A donor with 13 nuclei, in a field

An electron spin 1/2 has H = 100 Sᶻ + Σ A S·I (model values, MHz) with 1 × ³¹P (I = 1/2, A = 15), 6 × ²⁹Si (I = 1/2, A = 6) and 6 × ²⁹Si (I = 1/2, A = 3). Bound the lowest energy E at M = Sᶻ + Σ Iᶻ = −4, 0 and 5.

Bounds are rounded outwards (lower ones down, upper ones up), and the pieces' minima and the coefficients in Hψ/ψ are rounded down. Gains and percentages come from the printed bounds.

A star of bonds has no sign problem, so by Perron–Frobenius each group's total spin K is maximal in the lowest state, K = (1/2, 3, 3). Give each a piece A S·K + βSᶻ − μm, with m = Sᶻ + Kᶻ. These sum to H − μM if Σβ = 100 + 2μ, and then E ≥ μM + the sum of their minima. Their lower Breit–Rabi levels are −A/4 − μm − ½√(A²(K+½)² + 2Aβm + β²), or AK/2 ± β/2 − μm in the stretched states m = ±(K+½). With μ = 0, β = (50, 33, 17) gives E ≥ −29.851 − 26.600 − 13.540 = −69.991 at every M.

Barta's bound is E ≥ min Hψ/ψ for any ψ > 0, with the off-diagonal elements made negative. View a group as 2K qubits with n up, and take ψ = Π zⁿ. To the diagonal energy, flip-flops add −Σ|A|z(2K − n)/2 with the electron up, and −Σ|A|n/(2z) with it down.

M = −4. The basis state Sᶻ = −1/2, Kᶻ = (1/2, −1, −3) gives E ≤ −(100 + 15×1/2 − 6×1 − 3×3)/2 = −46.25. With μ = −3.6 the minima are:
  A = 15, β = 32, at m = 0: −3.75 − ½√(15² + 32²) ≥ −21.421
  A = 6, β = 49, at m = −3/2: −1.5 − 5.4 − ½√(21² − 882 + 49²) ≥ −29.036
  A = 3, β = 11.8, at m = −5/2: −0.75 − 9 − ½√(10.5² − 177 + 11.8²) ≥ −14.008
So E ≥ −21.421 − 29.036 − 14.008 + 14.4 = −50.065. With z = (4.6, 2.6, 0.57), Hψ/ψ is at least:
  electron up, Σn = 2: −53.68 + 42n₁ + 10.8n₂ + 2.355n₃, least at (0, 0, 2): −48.97
  electron down, Σn = 3: −32.75 − 9.131n₁ − 4.154n₂ − 4.132n₃, least at (1, 2, 0): −50.189
So E ≥ −50.189 by Barta. Diagonalizing 12 states certifies [−48.1630, −48.1629], with ⟨Kᶻ⟩ ≈ (0.45, −1.04, −2.94).

M = 0. The basis state Sᶻ = −1/2, Kᶻ = (1/2, 3, −3) gives E ≤ −(100 + 15×1/2 + 6×3 − 3×3)/2 = −58.25. With μ = −2.1 the minima are:
  A = 15, β = 36, at m = 0: −3.75 − ½√(15² + 36²) ≥ −23.250
  A = 6, β = 35, at m = 3/2: −1.5 + 3.15 − ½√(21² + 630 + 35²) ≥ −22.309
  A = 3, β = 24.8, at m = −5/2: −0.75 − 5.25 − ½√(10.5² − 372 + 24.8²) ≥ −15.399
So E ≥ −23.250 − 22.309 − 15.399 = −60.958. With z = (4.16, 4.16, 1), Hψ/ψ is at least:
  electron up, Σn = 6: −82.33 + 38.7n₁ + 15.48n₂ + 3n₃, least at (0, 0, 6): −64.33
  electron down, Σn = 7: −32.75 − 9.303n₁ − 3.722n₂ − 3n₃, least at (1, 6, 0): −64.385
So E ≥ −64.385 by Barta. Diagonalizing 26 states certifies [−59.30880, −59.30879], with ⟨Kᶻ⟩ ≈ (0.49, 2.93, −2.93).

M = 5. The basis state Sᶻ = −1/2, Kᶻ = (1/2, 3, 2) gives E ≤ −(100 + 15×1/2 + 6×3 + 3×2)/2 = −65.75. With μ = −1.2 the minima are:
  A = 15, β = 44.6, at m = 0: −3.75 − ½√(15² + 44.6²) ≥ −27.278
  A = 6, β = 29, at m = 5/2: −1.5 + 3 − ½√(21² + 870 + 29²) ≥ −21.695
  A = 3, β = 24, at m = 3/2: −0.75 + 1.8 − ½√(10.5² + 216 + 24²) ≥ −13.969
So E ≥ −27.278 − 21.695 − 13.969 − 6 = −68.942. With z = (8.005, 21.47, 43.94), Hψ/ψ is at least:
  electron up, Σn = 11: −809.208 + 67.537n₁ + 67.41n₂ + 67.41n₃, least at (0, 6, 5): −67.698
  electron down, Σn = 12: −32.75 − 8.437n₁ − 3.14n₂ − 1.535n₃, least at (1, 6, 5): −67.702
So E ≥ −67.702 by Barta. Diagonalizing 8 states certifies [−66.83412, −66.83411], with ⟨Kᶻ⟩ ≈ (0.49, 2.97, 2.03).

Each bound's distance from the upper end of E's enclosure, relative to that end's gain below the basis state. The last two bounds optimize a log ψ that is quadratic in the n's:
M | gain | pieces | Barta | quadratic, lower | quadratic, upper
−4 | 1.9129 | 99.4% | 106% | −48.232 (3.6%) | −48.1602 (0.14%)
0 | 1.05879 | 156% | 479% | −59.352 (4.1%) | −59.30815 (0.060%)
5 | 1.08411 | 194% | 80% | −66.83412 (<0.01%) | −66.83411 (<0.01%)